Relaxation of a shock in a biased exclusion process with up to 2 particles a site

A particle hops from a site with a to a neighbour with b at rate u(a)v(b) times 9/10 to the right and 1/10 to the left, where u(1…2) = 1, 1 and v(0…1) = 1, 1. Detailed balance makes minus the generator similar to a symmetric H = Σhᵢ on the infinite chain. Bound Δ, the infimum of its positive spectrum over finite changes to the empty chain, the full chain and the kink that is empty on the left and full on the right.

All bounds are rounded outwards (lower ones down, upper ones up). The percentage width comes from the printed bounds, as does the percentage after “more than”, which is rounded up.

By occupations, minus the generator has these nonzero blocks on one bond:
01 10 (and 1 more with this spectrum): [[1,−1], [−9,9]]/10, eigenvalues 0, 1
02 11 20: [[1,−1,0], [−9,10,−1], [0,−9,9]]/10, eigenvalues 0, 7/10, 13/10
The largest eigenvalue of any block is at most 13/10. The slowest blocks on two bonds are
001 010 100 (and 1 more with this spectrum): [[1,−1,0], [−9,10,−1], [0,−9,9]]/10, eigenvalues 0, 7/10, 13/10
002 011 020 101 110 200 (and 1 more with this spectrum): [[1,−1,0,0,0,0], [−9,11,−1,−1,0,0], [0,−9,10,0,−1,0], [0,−9,0,10,−1,0], [0,0,−9,−9,19,−1], [0,0,0,0,−9,9]]/10, characteristic polynomial x(x − 1)(50x² − 100x + 41)(50x² − 150x + 91), eigenvalues 0, (10 − 3√2)/10, (15 − √43)/10, 1, (10 + 3√2)/10, …
012 021 102 111 120 201 210: [[2,−1,−1,0,0,0,0], [−9,10,0,−1,0,0,0], [−9,0,10,−1,0,0,0], [0,−9,−9,20,−1,−1,0], [0,0,0,−9,10,0,−1], [0,0,0,−9,0,10,−1], [0,0,0,0,−9,−9,18]]/10, characteristic polynomial x(x − 1)²(2500x⁴ − 15000x³ + 31600x² − 27300x + 8119), eigenvalues 0, 0.673, 1 (×2), 1.08, 1.92, …

Upper bounds. A lone particle or hole has the band w(1 − (3/5)cos k), with w = 1, so Δ ≤ 2/5. A kink's sector has exactly one zero mode, so by min–max the second level of any truncation is at least Δ. The configurations …0022…, …001122…, …0010122…, …002022…, …0012122… give [[1,−1,0,0,0], [−9,12,−1,−1,−1], [0,−9,12,0,0], [0,−9,0,11,0], [0,−9,0,0,12]]/10, whose lowest level is about 0.00631 and whose second is at most 0.726. A droplet, a few particles in the empty chain or holes in the full one, has no zero mode, so its first level counts. It is taken up to translation, at k = 0. Keeping more and more configurations, and leaving out sectors that repeat a last bound:
sector of | configurations kept | Δ ≤ | seconds, including any abandoned larger truncations
…0022… | 5, 19, 147 | 0.726, 0.464, 0.4011 | 0.7
…00122… | 6, 22, 164 | 0.801, 0.557, 0.443 | 0.8
…00200… | 3, 5, 9, 15, 31 | 0.663, 0.643, 0.641, 0.641, 0.641 | 0.05
…002100… | 8, 19, 53, 134, 526 | 0.788, 0.767, 0.766, 0.766, 0.766 | 1

Lower bounds. Let εₘ be the least nonzero level of m consecutive terms with open ends. Terms more than 1 apart commute, so their products are ≥ 0, and ‖h‖ ≤ 1.3. Squaring the block and adding its translates, as Knabe did, then gives Δ ≥ (mεₘ − 1.3)/(m − 1). Gosset and Mozgunov's weights j(m + 1 − j) on the terms give (28/27)(ε₆ − 39/280) at m = 6. More flexibly, a semidefinite program makes Σᵢⱼhᵢhⱼ/(m − |i − j|) − γΣhᵢ/m + Y⊗1 − 1⊗Y ≥ 0 on the block, where Y acts on the excited states of m − 1 terms, within each class of strings that they connect. Over all translates Y cancels and only distant products are missing, so H² ≥ γH and Δ ≥ γ.
m | largest matrix | εₘ ≥ | particles in it | Knabe | Gosset–Mozgunov | unknowns in Y | γ | seconds
2 | 7 | 0.5757 | 2 | none | none | 5 | 0.383 | 0.03
3 | 19 | 0.4986 | 4 | 0.0979 | 0.150 | 57 | 0.3909 | 0.07
4 | 51 | 0.4641 | 4 | 0.185 | 0.242 | 513 | 0.3933 | 0.3
5 | 141 | 0.4402 | 6 | 0.225 | 0.278 | 4355 | 0.3936 | 16
6 | 393 | 0.4276 | 6 | 0.253 | 0.298 | – | not run | 0.4

What mattered at m = 4. Each version of that inequality is limited by a worst block state (uncertified), whose products at distance 0, 1, … add up to about the best γ, in units of its energy. With Y = 0 it has 12, 38, 38, 12% of its energy on successive terms (averaged over degenerate states), whereas Y forces equal shares.
version | % of its energy in the leading parts of h, by particles n on the bond | products by distance | γ
Y = 0 | n = 2: 50.8, n = 1: 24.6, n = 3: 24.6 | 0.884, −0.556, 0.003, 0.0001 | 0.330
no products beyond distance 1 | n = 1: 37, n = 3: 37, n = 2: 26 | 0.940, −0.550 | 0.389
full | n = 1: 39, n = 3: 39, n = 2: 22 | 0.948, −0.556, 0.001, ≈0 | 0.3933

So 0.3936 ≤ Δ ≤ 2/5, a width of 1.6% of the upper bound. No kink or droplet has a positive level more than 1.6% below the lower of the lone particle's and hole's bands.